12 repelling beads joined by 11 springs into a tree

Classical beads a to l move in three dimensions. Each of the springs ab, bc, bi, bj, bk, bl, cd, de, df, dg, dh has the energy r²/2, and each of the 66 pairs of beads adds 1/r, r being their distance. Springs can cross. Enclose the lowest energy E₀.

Bounds are rounded outwards (lower ones down, upper ones up), the best c down, and energies in other dimensions up. Unless stated otherwise, gaps come from the printed bounds, and shares of the gap are rounded so that they add up.

For any w > 0, 1/r ≥ m(w) − wr²/2 with m = (3/2)w^(1/3), and equality at w = 1/r³. Giving each pair a weight w leaves Σ m(w) plus a quadratic form in the positions, with the matrix Ω = L − L(w), where L is the springs' graph Laplacian and L(w) that of the weights. So Ω ⪰ 0 proves E₀ ≥ Σ m(w).

Equal weights. The degrees are 1, 6, 2, 5, 1, 1, 1, 1, 1, 1, 1, 1, and det(λ − L) = λ(λ − 1)⁷(λ − 6)(λ³ − 9λ² + 14λ − 2). Its lowest nonzero root, 0.1588, must cover the eigenvalue 12w of L(w), so w = 0.01323 (rounded down) and E₀ ≥ 23.41.

Paths. There are 11, 26, 9, 20 pairs at graph distances D = 1, 2, 3, 4. Try w = c/D³. By Cauchy–Schwarz a pair's r² is at most D times the sum of r² along a shortest path, so it loads each spring there by c/D², shared equally among such paths. The loads, divided by c, are
bc: 1 + 6/4 + 9/9 + 20/16 = 4.75
cd: 1 + 5/4 + 9/9 + 20/16 = 4.5
ab bi bj bk bl: 1 + 5/4 + 1/9 + 4/16 = 2.6111
de df dg dh: 1 + 4/4 + 1/9 + 5/16 = 2.4236
Loads up to 1 keep Ω ⪰ 0, so c ≈ 0.2105. The unrounded c gives m ≈ 0.8923, 0.4462, 0.2974, 0.2231 and E₀ ≥ 28.55. Testing Ω directly allows c = 0.2978, for 32.05.

Free weights. E is convex in the Gram matrix of the beads, so its minimum in 11 dimensions is easy to find, and its unrounded distances give the best w, here rounded down.
pairs | D | r | w | m | r in 3D
ab bi bj bk bl | 1 | 1.400 | 0.364 | 1.0710 | 1.39–1.47
bc | 1 | 1.984 | 0.128 | 0.7560 | 2.01
cd | 1 | 1.907 | 0.144 | 0.7862 | 1.92
de df dg dh | 1 | 1.349 | 0.407 | 1.1116 | 1.35–1.36
ac ci cj ck cl | 2 | 2.783 | 0.0463 | 0.5386 | 2.61–3.48
ai aj ak al ij ik il jk jl kl | 2 | 2.086 | 0.11 | 0.7187 | 1.86–2.74
bd | 2 | 3.891 | 0.0169 | 0.3849 | 3.93
ce cf cg ch | 2 | 2.758 | 0.0476 | 0.5436 | 2.71–2.83
ef eg eh fg fh gh | 2 | 2.000 | 0.124 | 0.7480 | 1.75–2.52
ad di dj dk dl | 3 | 4.553 | 0.0105 | 0.3285 | 4.36–5.40
be bf bg bh | 3 | 4.620 | 0.0101 | 0.3242 | 4.58–4.73
ae af ag ah ei ej ek el fi fj fk fl gi gj gk gl hi hj hk hl | 4 | 5.241 | 0.00694 | 0.2861 | 4.72–6.16
Ω has the diagonal 0.111, 3.995, 1.306, 3.159, 0.129, 0.129, 0.129, 0.129, 0.111, 0.111, 0.111, 0.111, and exact elimination finds only the positive pivots 0.111, 0.365, 0.275, 1.19, 0.004, 0.003, 0.003, 0.0008, 0.001, 0.001, 0.0007. So E₀ ≥ 36.93. Weights of 14 digits (0.01 s) give 36.96, and with the best of 150 descents in 3D,
36.96 ≤ E₀ ≤ 37.36.

Relative to the upper bound, the gap is 37% with equal weights, 24% with paths, 14% with the best c and 1.1% with free weights. The relaxed optimum spans 8 dimensions (numerically), with Σx² = 61.5, 2.18, 2.18, 2.18, 2.18, 2.00, 2.00, 2.00 along its principal axes. The trial has Σx² = 63.6, 6.94, 6.64. Of the gap, from unrounded values, 0.1% is the quadratic form Ω, and the tangents lose 99.9%, led by the rows of ai (43.2%), ef (31.2%) and ae (11.4%). The best energies found in 1D (45.71) and in 2D (38.50) obey the same bound.